Ground-state bootstrap of a loop of three Josephson junctions

Superconducting islands 1 and 2 and the ground, 0, are joined by the junctions 1–0 (area 0.5), 1–2 (flux phase π/2) and 2–0. A junction of the default area, 1, has capacitance C and Josephson energy 4, in units of e²/2C. A further capacitance C joins each of 1–0 and 2–0. H = 4nᵀc⁻¹n + V, where c is the capacitance matrix in units of C, nⱼ = −i ∂/∂φⱼ counts Cooper pairs, with no cut-off, and
  V = −2 cos φ₁ − 4 cos φ₂ + 4 sin(φ₁ − φ₂).
Bound the ground energy E₀ on both sides.

Bounds, including derived ones, are rounded outwards (lower ones down, upper ones up). Gaps and growth factors come from the printed numbers.

Here c = [2.5, −1; −1, 3], so the charging energy is (24n₁² + 16n₁n₂ + 20n₂²)/13. For an angle θ, write i[H, θ] = 2κm with [θ, m] = i, and V′ = i[m, V]. The stationarity of m sin tθ is the recursion 2κt⟨m cos tθ m⟩ = ⟨V′ sin tθ⟩ − ½κt³⟨cos tθ⟩. For instance, at t = 1:
  θ = φ₁: κ = 24/13, m = (3n₁ + n₂)/3, V′ = (6 sin φ₁ + 4 sin φ₂ + 8 cos(φ₁ − φ₂))/3
    ⟨m cos θ m⟩ = (39 − 36⟨cos φ₁⟩ + 52⟨sin φ₂⟩ − 39⟨cos 2φ₁⟩ − 26⟨cos(φ₁ + φ₂)⟩ + 26⟨cos(φ₁ − φ₂)⟩ + 52⟨sin(2φ₁ − φ₂)⟩)/144
  θ = φ₁ − φ₂: κ = 28/13, m = (4n₁ − 3n₂)/7, V′ = (8 sin φ₁ − 12 sin φ₂ + 28 cos(φ₁ − φ₂))/7
    ⟨m cos θ m⟩ = (39⟨cos φ₁⟩ + 26⟨cos φ₂⟩ − 49⟨cos(φ₁ − φ₂)⟩ − 26⟨cos(2φ₁ − φ₂)⟩ − 39⟨cos(φ₁ − 2φ₂)⟩ + 91⟨sin(2φ₁ − 2φ₂)⟩)/196
  θ = φ₂: κ = 20/13, m = 0.4n₁ + n₂, V′ = 0.8 sin φ₁ + 4 sin φ₂ − 2.4 cos(φ₁ − φ₂)
    ⟨m cos θ m⟩ = 0.65 − 0.39⟨sin φ₁⟩ − 0.25⟨cos φ₂⟩ − 0.13⟨cos(φ₁ + φ₂)⟩ + 0.13⟨cos(φ₁ − φ₂)⟩ − 0.65⟨cos 2φ₂⟩ + 0.39⟨sin(φ₁ − 2φ₂)⟩

For a real periodic F, H is the local energy ε = (H exp F)/exp F plus a positive form in the operators ∂ⱼ − ∂ⱼF. Take
  F = 0.4 cos φ₁ + 0.8 cos φ₂ − 0.7 sin(φ₁ − φ₂)
  ∂₁F = −0.4 sin φ₁ − 0.7 cos(φ₁ − φ₂)
  ∂₂F = −0.8 sin φ₂ + 0.7 cos(φ₁ − φ₂)
  ε = (−759 − 820 cos φ₁ + 336 sin φ₁ − 1800 cos φ₂ − 224 sin φ₂ + 96 cos 2φ₁ + 128 cos(φ₁ + φ₂) − 128 cos(φ₁ − φ₂) + 1620 sin(φ₁ − φ₂) + 320 cos 2φ₂ − 224 sin(2φ₁ − φ₂) − 336 sin(φ₁ − 2φ₂) − 343 cos(2φ₁ − 2φ₂))/650
A sum of squares proves ε ≥ −5.92, so E₀ ≥ −5.92. With more harmonics,
  F = 0.46 cos φ₁ − 0.11 sin φ₁ + 0.93 cos φ₂ − 0.97 sin(φ₁ − φ₂) + 0.03 sin(φ₁ − 2φ₂) + 0.06 cos(2φ₁ − 2φ₂)
  ε = (−123700 − 74800 cos φ₁ + 41646 sin φ₁ − 169716 cos φ₂ − 35696 sin φ₂ + 11970 cos 2φ₁ − 6072 sin 2φ₁ + 17112 cos(φ₁ + φ₂) − 4092 sin(φ₁ + φ₂) − 17112 cos(φ₁ − φ₂) + 107532 sin(φ₁ − φ₂) + 43377 cos 2φ₂ + 552 sin 2φ₂ − 15232 cos(2φ₁ − φ₂) − 35696 sin(2φ₁ − φ₂) − 4416 cos(φ₁ − 2φ₂) − 44382 sin(φ₁ − 2φ₂) − 32131 cos(2φ₁ − 2φ₂) + 552 sin(2φ₁ − 2φ₂) + 4464 sin(φ₁ − 3φ₂) + 4416 cos(3φ₁ − 2φ₂) − 1056 sin(3φ₁ − 2φ₂) + 12516 cos(2φ₁ − 3φ₂) − 16296 sin(3φ₁ − 3φ₂) − 162 cos(2φ₁ − 4φ₂) + 720 sin(3φ₁ − 4φ₂) + 1008 cos(4φ₁ − 4φ₂))/65000
Now ε ≥ −5.55, so E₀ ≥ −5.55.

At level L, an operator O combines products of up to L of V's exponentials, and of up to L − 1 with one nⱼ. Every state has ⟨O†O⟩ ≥ 0, and the ground state is stationary and has ⟨O†[H, O]⟩ ≥ 0 too. The least and greatest ⟨H⟩ that they allow bound E₀, by exactly checked semidefinite duals. The gap is from the lower bound to the best trial energy, relative to the zero-point energy, E₀ − min V ≈ 3.72.

L | operators | lower, from ⟨O†O⟩ alone | lower | upper | gap | seconds
1 | 9 | −5.44 | −5.37 | none | 0.077 | 0.07
2 | 33 | −5.105 | −5.0882 | −4.33 | 0.0013 | 1

Trial states give E₀ ≤ −4.61 (a product state) and E₀ ≤ −5.0832 (all |nⱼ| ≤ 15). With constraints left out at level 2:

restriction | lower | distance from the best trial energy grows by
no exponential multiplies an nⱼ | −5.148 | ×13
⟨O†[H, O]⟩ ≥ 0 only at level 1, stationarity kept | −5.103 | ×4.0
no product of two exponentials | −5.118 | ×7.0
no new operator uses φ₁ | −5.096 | ×2.6
no new operator uses φ₂ | −5.106 | ×4.6

The constraints bound other means too. The last two columns are uncertified.

mean of | certified at level 2, with ⟨H⟩ ≤ the trial energy | an optimum of ⟨O†O⟩ ≥ 0 at level 1 | product state
cos φ₁ | [0.4864, 0.4915] | 0.49 | 0.54
sin(φ₁ − φ₂) | [−0.7105, −0.7041] | −0.71 | −0.57
cos φ₂ | [0.7466, 0.7509] | 0.75 | 0.78
n₁² | [0.519, 0.539] | 0.42 | 0.47
n₁n₂ | [−0.311, −0.299] | −0.25 | 0 within 10⁻⁴
cos(φ₁ − φ₂) | [0.2706, 0.2737] | 0.27 | 0.27
n₂² | [0.723, 0.735] | 0.60 | 0.66

With a flux phase of 0 on junction 1–2 instead, level 2 and a trial state put E₀ in [−5.9928, −5.9874], lower by at least 0.899. With a flux phase of π on junction 1–2 instead, level 2 and a trial state put E₀ in [−3.4053, −3.4007], higher by at least 1.67. The harmonic approximation min V + ½Σω, with min V ≈ −8.807 and ω ≈ 3.31, 4.64, gives −4.832, which is provably too high.